Boundary terms in a cluster bound for the t–J model on the biphenylene network at n = 3/4

Spin-½ electrons move on an infinite two-dimensional lattice with sites A, B, C, D, E and F in each cell, and the operators c are projected so that no site is doubly occupied. Each cell's bonds, with the far end's cell offset in brackets, are of four types:
  α (in hexagons): A–B, A–F, C–D, D–E
  β (in hexagons): B–C, E–F
  γ (between hexagons): D–A(1,0)
  δ (between hexagons): B–F(0,1), C–E(0,1)
Each site has three bonds.

  H = Σ_bonds [−t T_ij + J(S_i·S_j − (1/4) n_i n_j)],

with T_ij = Σ_σ (c†_iσ c_jσ + h.c.), n_i = n_i↑ + n_i↓ and S_i the spin at i. Here t = 1 and J = 0.2. There are n = 3/4 electrons per site, or 9/2 per cell, and e is the ground-state energy per site.

Take the cluster B00 C00 D00 E01 F01 A10, with sites numbered 1 to 6 in that order. Sites are named by position, so B10 is site B of cell (1,0). Which equalities between the means of equivalent operators raise its lower bound on e most, once the weights of H's own terms are optimized?

Bounds are rounded outwards (lower ones down, upper ones up). Gaps and percentages come from the printed numbers.

Averaging a ground state over the lattice's symmetries keeps its energy and gives equivalent terms equal means. The equivalent sites are A ~ D and B ~ C ~ E ~ F. So if a cluster operator h has the same total coefficient, for each type of term, as one cell of H − μ Σ n_i, then 6e − 4.5μ = ⟨h⟩, which is at least the lowest level λ of h over all sectors of particle number and Sᶻ. Each bound has its own best μ, and a cluster's means refer to a mixture of the lowest states of h with the right density. The cluster has the bonds α 23, β 12 45, γ 36, δ 15 24. Equal weights give
  h = −4 T_23 − (T_12 + T_15 + T_24 + T_36 + T_45) + 0.8 S_2·S_3 − 0.2 n_2 n_3 + 0.2(S_1·S_2 + S_1·S_5 + S_2·S_4 + S_3·S_6 + S_4·S_5) − 0.05(n_1 n_2 + n_1 n_5 + n_2 n_4 + n_3 n_6 + n_4 n_5) − μ[(n_1 + n_2 + n_3 + n_4 + n_5 + n_6)],
and e ≥ −0.9132 at μ ≈ 1.19. The largest sector has 90 states. Some of the means that should agree are (uncertified)
  T_12 0.250, T_45 0.349;
  S_1·S_2 −0.101, S_4·S_5 −0.334;
  n_1 n_2 0.433, n_4 n_5 0.617;
  T_15 0.349, T_24 0.250;
  S_1·S_5 −0.334, S_2·S_4 −0.101;
  n_1 n_5 0.617, n_2 n_4 0.433;
  n_3 0.555, n_6 0.963;
  n_1 0.838, n_2 0.533, n_4 0.838, n_5 0.773.
The optimized weights, at μ = 1.75, round to
  h = −4 T_23 − 1.38 T_12 − 0.62 T_45 − T_36 − 0.62 T_15 − 1.38 T_24 + 0.8 S_2·S_3 + 0.33 S_1·S_2 + 0.07 S_4·S_5 + 0.2 S_3·S_6 + 0.07 S_1·S_5 + 0.33 S_2·S_4 − 0.2 n_2 n_3 − 0.07 n_1 n_2 − 0.03 n_4 n_5 − 0.05 n_3 n_6 − 0.04 n_1 n_5 − 0.06 n_2 n_4 − 3.18 n_3 − 0.32 n_6 − 0.9 n_1 − 4.53 n_2 − 0.9 n_4 − 0.67 n_5.
With 0, 1, 2, … electrons the lowest levels are about 0.00, −8.27, −10.71, −11.97, −12.461, −12.466, −11.76. The proved minimum gives e ≥ [−12.4659 + 1.75 × 4.5]/6 ≥ −0.7652. A separate certificate, not shown, has less rounded coefficients, and its own minimum over all particle numbers gives −0.7646.

Upper bounds come from trial states. Uncorrelated sites, filled at random, have energy −27/640. A Fermi sea with one fixed spin direction on each site (a net spin of 0.38 per site) gives e ≤ −0.5629. Separate strips holding 17/18 of the bonds, in matrix-product states of bond dimension 120, give e ≤ −0.6132. A gap is the distance from a lower bound to −0.6132, relative to the energy −27/640 + 0.6132 ≈ 0.5710 gained over the uncorrelated sites.

If operators O₁ and O₂ are equivalent in the lattice, a multiple of O₁ − O₂ may be added to h, and the best one forces ⟨O₁⟩ = ⟨O₂⟩. We write S_ij = ½ c†_i σ c_j + h.c. (σ being the Pauli matrices). For the five types of operator whose means disagree most, among simple ones on up to three orbitals, imposing just the most violated relation gives
  T_14 − T_25, with mean 0.143: e ≥ −0.7626;
  S_2·S_15 − S_4·S_15, with mean 0.142: e ≥ −0.7602;
  S_2·S_45 − S_1·S_45, with mean 0.142: e ≥ −0.7602;
  n_5 T_14 − n_4 T_25, with mean 0.136: e ≥ −0.7626;
  n_5 S_1·S_4 − n_2 S_1·S_4, with mean 0.088: e ≥ −0.7573.
Each step below makes such trials and keeps the best, reoptimizing all coefficients. An arrow is a translation, and ~ another symmetry.
step | O₁ | O₂ | their sites | ⟨O₁⟩, ⟨O₂⟩ before | both after | lower bound | its rise as a share of the starting gap
1 | n_5 S_1·S_4 | n_2 S_1·S_4 | F01 B00 E01 ~ C00 B00 E01 | 0.055, −0.033 | −0.089 | −0.7573 | 4.8%
2 | n_4 S_2·S_5 | n_5 S_1·S_4 | E01 C00 F01 ~ F01 B00 E01 | 0.017, −0.089 | 0.010 | −0.7561 | 0.8%
3 | S_1·S_25 | S_2·S_14 | B00 C00 F01 ~ C00 B00 E01 | −0.083, −0.111 | −0.096 | −0.7554 | 0.5%
4 | S_4·S_12 | S_5·S_12 | E01 B00 C00 ~ F01 B00 C00 | −0.032, −0.068 | −0.052 | −0.7547 | 0.5%
5 | S_1·S_24 | S_4·S_15 | B00 C00 E01 ~ E01 B00 F01 | −0.036, −0.062 | −0.048 | −0.7540 | 0.5%
6 | n_1 T_25 | n_5 T_14 | B00 C00 F01 ~ F01 B00 E01 | 0.006, −0.027 | −0.004 | −0.7538 | 0.1%
7 | n_4 S_1·S_5 | n_5 S_2·S_4 | E01 B00 F01 ~ F01 C00 E01 | −0.070, −0.082 | −0.079 | −0.7536 | 0.1%
8 | S_4·S_25 | S_1·S_25 | E01 C00 F01 ~ B00 C00 F01 | −0.097, −0.106 | −0.104 | −0.7535 | 0.1%
9 | S_4·S_12 | S_1·S_45 | E01 B00 C00 ~ B00 E01 F01 | −0.058, −0.068 | −0.061 | −0.7533 | 0.1%
10 | n_2 T_45 | n_4 T_12 | C00 E01 F01 ~ E01 B00 C00 | 0.323, 0.317 | 0.322 | −0.7530 | 0.2%
11 | n_1 S_4·S_5 | n_5 S_1·S_2 | B00 E01 F01 ~ F01 B00 C00 | −0.085, −0.096 | −0.091 | −0.7528 | 0.1%
12 | n_1 S_2·S_4 | n_2 S_1·S_5 | B00 C00 E01 ~ C00 B00 F01 | −0.076, −0.083 | −0.083 | −0.7526 | 0.1%

At step 5 the largest mismatch, 0.027 between T_25 and T_14, would have gained 0.0001, against 0.0007 for the one kept.

Optimizing the weights of H's terms imposes 10 relations and gives −0.7646. Whole families add to that:
family | more relations | lower bound | share of that gap closed
+ S_k·S_ij | 9 | −0.7536 | 7.3%
+ n_k S_i·S_j | 9 | −0.7556 | 5.9%
+ n_k T_ij | 9 | −0.7621 | 1.7%
+ S_i·S_j | 1 | −0.7624 | 1.5%
+ T_ij | 1 | −0.7626 | 1.3%
+ n_i n_j | 1 | −0.7644 | 0.1%
+ n_k n_i n_j | 3 | −0.7644 | 0.1%
+ the families on up to two orbitals together | 3 | −0.7621 | 1.7%
+ the families on up to three orbitals together | 33 | −0.7516 | 8.6%
The single families' largest mismatches at the optimized weights are S_2·S_15 −0.019 against S_4·S_15 −0.161; n_5 S_1·S_4 0.055 against n_2 S_1·S_4 −0.033; n_2 T_14 0.065 against n_4 T_25 −0.071; S_2·S_5 0.012 against S_1·S_4 −0.060; T_14 0.116 against T_25 −0.027; n_2 n_5 0.565 against n_1 n_4 0.557; n_1 n_2 n_5 0.374 against n_1 n_2 n_4 0.365.
The last row took 0.6 s from a warm start, and the twelve chosen relations reach 92% of its gain over their starting point.

The gap 0.1384 of the best bound splits among the terms of H by the difference of their uncertified means:
term | coefficient per site | mean in the bound | in the best trial state | part of the gap
T_ij on α bonds | −2/3 | 0.4856 | 0.3419 | 0.0958
S_i·S_j on α bonds | 2/15 | −0.2820 | −0.1726 | 0.0146
T_ij on β bonds | −1/3 | 0.3799 | 0.4444 | −0.0215
S_i·S_j on β bonds | 1/15 | −0.1199 | −0.0484 | 0.0048
T_ij on γ bonds | −1/6 | 0.4437 | 0.1604 | 0.0472
S_i·S_j on γ bonds | 1/30 | −0.2491 | −0.1037 | 0.0048
T_ij on δ bonds | −1/3 | 0.3799 | 0.4110 | −0.0104
S_i·S_j on δ bonds | 1/15 | −0.1199 | −0.0590 | 0.0041
Four smaller terms, not listed, make up −0.0010.

Result: −0.7516 ≤ e ≤ −0.6132, a gap of 24%. The lower bound comes from adding the families on up to three orbitals together, by a separate certificate that is not shown. The best mean-field energy found, −0.5629, is too high by 0.0503 to 0.1887.